Dicke model of 20 + 4 qubits

Qubits with Pauli matrices X, Y, Z form groups of N = 20 and 4, and Σₛ sums over group s. They couple to an untruncated mode through q = a + a† and yₛ = ΣₛXᵢ/√Nₛ. In units of a's quantum,
H = a†a + 0.5Σ₁Zᵢ + 2Σ₂Zᵢ + 0.4qy₁ + 0.25qy₂.
Enclose the ground energy E over all spin sectors, and ⟨q²⟩.

Bounds and percentage ranges are rounded outwards (lower ends down, upper ends up), and product states' energies are rounded up. Gaps and percentage errors come from the printed numbers.

With |A|² = A†A, a†a = |a − a†|²/4 + q²/4 − 1/2, so the commuting coordinates x = (q, y₁, y₂) have the potential xᵀKx/4, with K = [1, 0.8, 0.5; 0.8, 0, 0; 0.5, 0, 0]. The qubits' splittings are Δ = 1, 4. If each group were an oscillator (Holstein–Primakoff), the squared frequencies would be the eigenvalues of diag(1, 1, 4)(K + diag(0, 1, 4)), so z³ − 18z² + 31.36z − 4.76 = 0 and z ≈ 0.168, 1.77, 16.1. The unrounded roots estimate E as (Σ√z − 6)/2 − 18 ≈ −18.1266. A product state with ⟨X⟩ = 0, 0, and each mode in its best Gaussian state, gives E ≤ −18.0000. Ritz's method on 2480 permutation-symmetric states about it gives E ≤ −18.1236, a gain of C ≈ 0.124.

From below, subtract |A|²/4 for one operator A on each mode and each qubit, as if the ground state were a Gaussian in x.
For a: A = (a − a†) + 0.868q + 0.458y₁ + 0.104y₂. Its commutator leaves (0.868 − 1)/2 = −0.066.
For a qubit of group 1: A = −icY + 1.011(X − y₁/√20) + (0.451q + 0.901y₁ − 0.01y₂)/√20. Its own X has the weight 1.011 + (0.901 − 1.011)/20 = 1.0055, so c = 1/1.0055 ≈ 0.99453 makes the commutator supply 0.5Z. In the sum over the group, Σ(X − y/√N)² = N − y² and its cross terms cancel, so the group costs 20(c² + 1.011²)/4 ≤ 10.0561.
For a qubit of group 2: A = −icY + 2.004(X − y₂/√4) + (0.207q − 0.019y₁ + 2y₂)/√4. Its own X has the weight 2.004 + (2 − 2.004)/4 = 2.003, so c = 4/2.003 ≈ 1.9970, and the cost is 4(c² + 2.004²)/4 ≤ 8.0041.
Let W's rows be the linear forms in x that end each A. What is left of K is
K + diag(0, 1.011², 2.004²) − WᵀW = [0.000326, 0.000038, 0.000238; 0.000038, 0.000195, −0.000622; 0.000238, −0.000622, 0.0051].
That is positive semidefinite, with the nonzero pivots 3.3e-4, 1.9e-4, 0.0027, so E ≥ −0.066 − 10.0561 − 8.0041 = −18.1262.

With more digits, and with parts of W left out:
restriction | lower bound | gap/C | time
no x in the mode's A (adiabatic) | −18.501 | 3.0 | 20 ms
W diagonal | −18.969 | 6.8 | 20 ms
no q in the qubits' A | −18.274 | 1.2 | 20 ms
no y in the mode's A | −18.224 | 0.81 | 20 ms
no restriction | −18.1247 | 0.0089 | 10 ms
The oscillator estimate is too low by 1.5% to 2.5% of C.

Re-optimized squares give H + 0.01q² ≥ −18.1092 and H − 0.01q² ≥ −18.1412. Subtracting E ≤ −18.1236 and dividing shows 1.44 ≤ ⟨q²⟩ ≤ 1.76 in the ground state, where a's vacuum has 1.

With one thing changed, and C taken afresh in each row:
change | product state's ⟨X⟩ | its energy | oscillator estimate | E | gap/C
mode–qubit couplings × 0.25 | 0, 0 | −18.0000000 | −18.0058608 | [−18.0058592, −18.0058580] | 2.0e-4
× 0.5 | 0, 0 | −18.000000 | −18.024498 | [−18.024460, −18.024443] | 7.0e-4
× 0.75 | 0, 0 | −18.00000 | −18.06009 | [−18.05981, −18.05967] | 0.0023
× 1.5 | 0.796, 0.417 | −19.320 | unstable | [−19.561, −19.407] | 1.8
× 2 | 0.947, 0.716 | −25.640 | unstable | [−25.813, −25.677] | 3.7
each N × 4 | 0, 0 | −72.00000 | −72.12664 | [−72.12613, −72.12581] | 0.0025
each N × 20 | 0, 0 | −360.000000 | −360.126642 | [−360.126543, −360.126473] | 5.5e-4